First hole band in a continuum model of twisted bilayer MoS₂ at 2°

Take a moiré period of 9.1 nm and a mass of 0.55 mₑ, rounded so that a wave p = (h, j), in reciprocal vectors 60° apart, costs 44|p|² = 44(h² + hj + j²) meV. Summing over g = (1, 0), (−1, 1), (0, −1), and with illustrative couplings, one valley's holes see −16 Σ cos(g·r + 128°) in layer 1 and −16 Σ cos(g·r − 128°) in layer 2. Tunnelling out of layer 2 multiplies by −9 Σ exp(iq·r), over q = (−1/3, −1/3), (2/3, −1/3), (−1/3, 2/3). Bloch vector k has p = k + G + K in layer 1 and k + G − K in layer 2, with K = (1/3, 1/3). G is any reciprocal vector. With bands E₁(k) ≤ E₂(k) ≤ …, bound the first one's width W and the gap Δ = min E₂ − max E₁, and test whether the band is topological.

Bounds not marked as approximate are rounded outwards (lower ones down, upper ones up), scaled squared distances up and margins down. Percentages and bounds on W and Δ come from the printed numbers.

The potential is at least −47.6 and the tunnelling at most 27 in norm, so H ≥ 44|p|² − 74.6. Using that on the waves beyond a cutoff, in the Schur complement, gives a lower matrix to set against Ritz's. At Γ and ±K, combine each wave with its turns by 120°, which takes (1, 0) to (−1, 1), and by 240°, weighted by 1, ωᵐ and ω²ᵐ, with ω = exp(2πi/3). H conserves this rotation index m, and the waves with |p|² ≤ 1/3 give these small matrices:

k | m | layer: diagonal entry | size of coupling | lowest level ≤ | with more waves
Γ | 0 | 1: 44/3 − 16 cos 128° ≈ 24.52; 2: 44/3 − 16 cos 128° ≈ 24.52 | 18 | 6.52 | [5.01, 5.02]
Γ | 1 | 1: 44/3 − 16 cos 248° ≈ 20.6604; 2: 44/3 − 16 cos 248° ≈ 20.6604 | 9 | 11.67 | [5.76, 5.77]
Γ | 2 | 1: 44/3 − 16 cos 8° ≈ −1.178; 2: 44/3 − 16 cos 8° ≈ −1.178 | 9 | −10.17 | [−12.44, −12.43]
K | 0 | 1: 44/3 − 16 cos 128° ≈ 24.52; 2: 0 | 9√3 | −7.57 | [−14.15, −14.14]
K | 1 | 1: 44/3 − 16 cos 8° ≈ −1.178 | – | −1.17 | [−8.82, −8.81]
K | 2 | 1: 44/3 − 16 cos 248° ≈ 20.6604 | – | 20.67 | [11.56, 11.57]

Inversion with the layers swapped gives −K the levels of K, with the same m. In the whole zone |k| ≤ 1/√3, and one lower matrix serves for all levels below −3 if the omitted waves lie higher:

waves | omitted waves at least | upper − lower for E₁ and E₂ at the corners
24 | 44(√(13/3) − 1/√3)² − 74.6 ≈ 25 | up to about 2.2
42 | 44(√(19/3) − 1/√3)² − 74.6 ≈ 91 | up to about 0.068
72 | 44(√(31/3) − 1/√3)² − 74.6 ≈ 231 | up to about 0.00036

The symmetry k → −k, the rotations and a mirror with complex conjugation leave 1/12 of the zone, a triangle with corners Γ = (0, 0), M = (1/2, 0) and K = (1/3, 1/3). Cut it into cells, and let μ ≤ E₁ be the lower matrix's least eigenvalue. For any point c, μ − 44|k − c|² is concave in k, so its least value at the corners bounds the whole cell. With rounded entries, four triangles give E₁ ≥ −14.83:

corners | μ there | c | 44 × squared distance to c | least difference
Γ, (1/4, 0), (1/6, 1/6) | −12.44, −13.06, −13.25 | (0.1, 0.1) | 1.32, 0.77, 0.59 | −13.84
(1/6, 1/6), (1/3, 1/12), K | −13.25, −13.52, −14.15 | (0.27, 0.27) | 1.41, 1.19, 0.53 | −14.71
(1/4, 0), M, (1/6, 1/6) | −13.06, −13.59, −13.25 | (0.35, 0.08) | 1.08, 0.75, 1.12 | −14.37
(1/3, 1/12), M, K | −13.52, −13.59, −14.15 | (0.4, 0.19) | 1.01, 1.20, 0.68 | −14.83

From above, freeze each cell's lowest state at its centre. Its energy is convex in k, so the corners prove E₁ ≤ −11.55:

corners | frozen state's energy there
Γ, (1/4, 0), (1/12, 1/12) | −11.55, −12.25, −12.55
(1/12, 1/12), (1/4, 0), (1/6, 1/6) | −12.34, −12.69, −12.90
(1/6, 1/6), M, K | −12.22, −12.34, −13.15
(1/4, 0), M, (1/6, 1/6) | −12.63, −12.47, −12.51

E₂ is bounded from below like E₁, after adding to the lower matrix a large multiple of the projector on the centre's lowest state, which has rank one. Conversely, E₁ ≤ −14.14873 at K, E₁ ≥ −12.43712 at Γ and E₂ ≤ −9.25159 at M, so Δ ≤ 3.18553 and W ≥ 1.71161. The slack is the distance to that, as a share of it. Now bisect the worst cell repeatedly, each half keeping its parent's bound if that is better. Here the corner values and distances aren't rounded.

triangles, at most | min E₁ ≥ | max E₁ ≤ | min E₂ ≥ | W ≤ | slack | time
4 | −14.81 | −11.55 | −10.50 | 3.26 | 90% | 0.2 s
16 | −14.169 | −12.433 | −9.332 | 1.736 | 1.4% | 0.7 s
64 | −14.14883 | −12.43709 | −9.25182 | 1.71174 | 0.0076% | 2.8 s

So 1.71161 ≤ W ≤ 1.71174 and 3.18527 ≤ Δ ≤ 3.18553 meV. The band is isolated, with Δ/W ≥ 1.8, and has m = 2, 0 and 0 at Γ, K and −K. Up to sign, their sum is the Chern number modulo 3, so it isn't zero.

As the tunnelling varies from its 9 meV, these are the lowest state's m and the least margin by which it lies below the next:

tunnelling | Γ | K | −K
2 | 2, by 1.8 | 0, by 3.4 | 0, by 3.4
5 | 2, by 4.6 | 0, by 3.9 | 0, by 3.9
12 | 2, by 10 | 0, by 6.7 | 0, by 6.7
30 | 0, by 6.1 | 0, by 19 | 0, by 19

So bands 1 and 2 touch at Γ between 12 and 30.